Ground-state phase diagram of the Ising model on the kagome bilayer

The infinite kagome bilayer consists of the integer points (x, y, z) with z = 0 or 1, and x and y not both even, with metric R² = x² + xy + y² + z². Each site has a spin σ = ±1, and H = Σ J σᵢσⱼ + Σ Y σᵢσⱼσₖσₗ, counting each pair once, with couplings labelled by symmetry class. Y acts on every image of the square (1,0,0), (0,1,0), (1,0,1), (0,1,1) (1 per site).

class | R² | example | pairs per site
1 | 1 | (1,0,0) to (0,1,0), Δz = 0 | 2
1′ | 1 | (1,0,0) to (1,0,1), Δz = ±1 | 1/2
2 | 2 | (0,1,0) to (1,0,1) | 2

Bound the ground-state energy per site, E₀, for all real J₁, J₁′, J₂ and Y.

With spatial averages C = ⟨σᵢσⱼ⟩ and U = ⟨σᵢσⱼσₖσₗ⟩, the energy per site is E = 2J₁C₁ + (1/2)J₁′C₁′ + 2J₂C₂ + YU. An inequality that holds in every state of a small cluster can be averaged over all the cluster's symmetry images. That makes it a linear constraint on these moments in any configuration, periodic or not. Below, a, b, c, … are the values on a cluster's sites, in order, and brackets give the classes of their pairs.

On the equilateral triangle a (1,0,0), b (0,1,0), c (1,1,0) [all pairs in class 1], ⟨(a+b+c)²⟩ = 3 + 6C₁ ≥ 1, as the sum is odd, so L₁ = 1 + 3C₁ ≥ 0.
On the square a (1,0,0), b (0,1,0), c (1,0,1), d (0,1,1) [ab, cd in class 1; ac, bd in 1′; ad, bc in 2; abcd in U], ⟨(1−a)(1+b)(1+c)(1−d) + (1+a)(1−b)(1−c)(1+d)⟩ = 2 − 4C₁ − 4C₁′ + 4C₂ + 2U, so L₂ = 1 − 2C₁ − 2C₁′ + 2C₂ + U ≥ 0.
On the sites of L₂, ⟨(1−a)(1+b)(1−c)(1+d) + (1+a)(1−b)(1+c)(1−d)⟩ = 2 − 4C₁ + 4C₁′ − 4C₂ + 2U, so L₃ = 1 − 2C₁ + 2C₁′ − 2C₂ + U ≥ 0.
On the sites of L₂, ⟨(1−a)(1−b)(1+c)(1+d) + (1+a)(1+b)(1−c)(1−d)⟩ = 2 + 4C₁ − 4C₁′ − 4C₂ + 2U, so L₄ = 1 + 2C₁ − 2C₁′ − 2C₂ + U ≥ 0.
On the sites of L₂, ⟨(1−a)(1−b)(1−c)(1−d) + (1+a)(1+b)(1+c)(1+d)⟩ = 2 + 4C₁ + 4C₁′ + 4C₂ + 2U, so L₅ = 1 + 2C₁ + 2C₁′ + 2C₂ + U ≥ 0.
On a (1,0,0), b (0,1,0), c (1,1,0), d (1,0,1), e (0,1,1), add these lines, whose means follow the arrows:
  2(ac + bc) + ab + de → 6C₁
  −(ad + be) → −2C₁′
  −(ae + bd) − 2(cd + ce) → −6C₂
  −abde → −U
Over 2⁵ states the least sum is −3, so L₆ = 3 + 6C₁ − 2C₁′ − 6C₂ − U ≥ 0.
On the sites of L₆, add:
  2(ac + bc) + ab + de → 6C₁
  ad + be → 2C₁′
  2(cd + ce) + ae + bd → 6C₂
  −abde → −U
Over 2⁵ states the least sum is −3, so L₇ = 3 + 6C₁ + 2C₁′ + 6C₂ − U ≥ 0.
On a (1,0,0), b (0,1,0), c (1,1,0), d (1,0,1), e (0,1,1), f (1,1,1), add:
  abde + acdf + bcef → 3U
Over 2⁶ states the least sum is −1, so L₈ = 1 + 3U ≥ 0.

These, with the obvious 1 − U ≥ 0, enclose a polytope with 8 vertices. As E is linear, its least value at a vertex bounds E₀ from below.

vertex | k with Lₖ = 0 | C₁ | C₁′ | C₂ | U | E
I | 2, 3, 4, 6 | 1 | 1 | 1 | 1 | (4J₁ + J₁′ + 4J₂ + 2Y)/2
II | 2, 3, 5, 7 | 1 | −1 | −1 | 1 | (4J₁ − J₁′ − 4J₂ + 2Y)/2
III | 2, 3, 4, 8 | 1/3 | 1/3 | 1/3 | −1/3 | (4J₁ + J₁′ + 4J₂ − 2Y)/6
IV | 2, 3, 5, 8 | 1/3 | −1/3 | −1/3 | −1/3 | (4J₁ − J₁′ − 4J₂ − 2Y)/6
V | 1, 2, 4, 6, 7 | −1/3 | 1 | −1/3 | 1 | (3J₁′ + 6Y − 4J₁ − 4J₂)/6
VI | 1, 2, 4, 5, 7, 8 | −1/3 | 1/3 | −1/3 | −1/3 | (J₁′ − 4J₁ − 4J₂ − 2Y)/6
VII | 1, 3, 4, 5, 6, 8 | −1/3 | −1/3 | 1/3 | −1/3 | (4J₂ − 4J₁ − J₁′ − 2Y)/6
VIII | 1, 3, 5, 6, 7 | −1/3 | −1 | 1/3 | 1 | (4J₂ + 6Y − 4J₁ − 3J₁′)/6

Periodic structures realize these:
I: σ = +1 everywhere.
II: σ = −1 only where z ≡ 0 mod 2 (6-site cell).
III: σ = −1 only where 2x + z ≡ 1 mod 4 (6-site cell).
IV: σ = −1 only where 2x + z ≡ 3 mod 4 (6-site cell).
V: σ = −1 only where x + y ≡ 0 mod 2 (6-site cell).
VI: σ = −1 only at (1,0,0), (1,1,0), (1,1,1), with periods (2,0,0), (0,2,0) (6-site cell).
VII: σ = −1 only at (1,0,0), (1,1,1), with periods (2,0,0), (0,2,0) (6-site cell).
VIII: σ = −1 only where y + z ≡ 1 mod 2 (6-site cell).

As all 8 are realized, the bound is always exact. A realized vertex is a ground state wherever no adjacent vertex (in brackets) is lower, for example:
VI: 4J₁ + 2Y ≥ J₁′ + 2J₂ (II), J₁ + J₂ ≥ 0 (III), 4J₁ ≥ J₁′ (IV), J₁′ + 4Y ≥ 0 (V), 4J₂ ≥ J₁′ (VII), 2J₂ + 2Y ≥ J₁′ (VIII).
VII: 4J₁ + J₁′ + 2J₂ + 2Y ≥ 0 (I), 4J₁ + J₁′ ≥ 0 (III), J₁ ≥ J₂ (IV), J₁′ + 2Y ≥ 2J₂ (V), J₁′ ≥ 4J₂ (VI), 4Y ≥ J₁′ (VIII).
VIII: 8J₁ + 3J₁′ + 4J₂ ≥ 0 (I), J₁ ≥ J₂ (II), 3J₁′ ≥ 4J₂ (V), J₁′ ≥ 2J₂ + 2Y (VI), J₁′ ≥ 4Y (VII).

The last table starts from the box in which each moment has its own range, and admits the Lₖ by cluster size. It counts the region's vertices and those that a structure realizes. The searches whose results were kept took 0.1 s, with candidate clusters and inequalities already listed.

inequalities | vertices | realized | relative volume
none | 16 | 2 | 20.3
up to 3 sites | 16 | 2 | 13.5
up to 4 sites | 9 | 6 | 1.35
up to 5 sites | 7 | 6 | 1.02
up to 6 sites | 8 | 8 | 1.00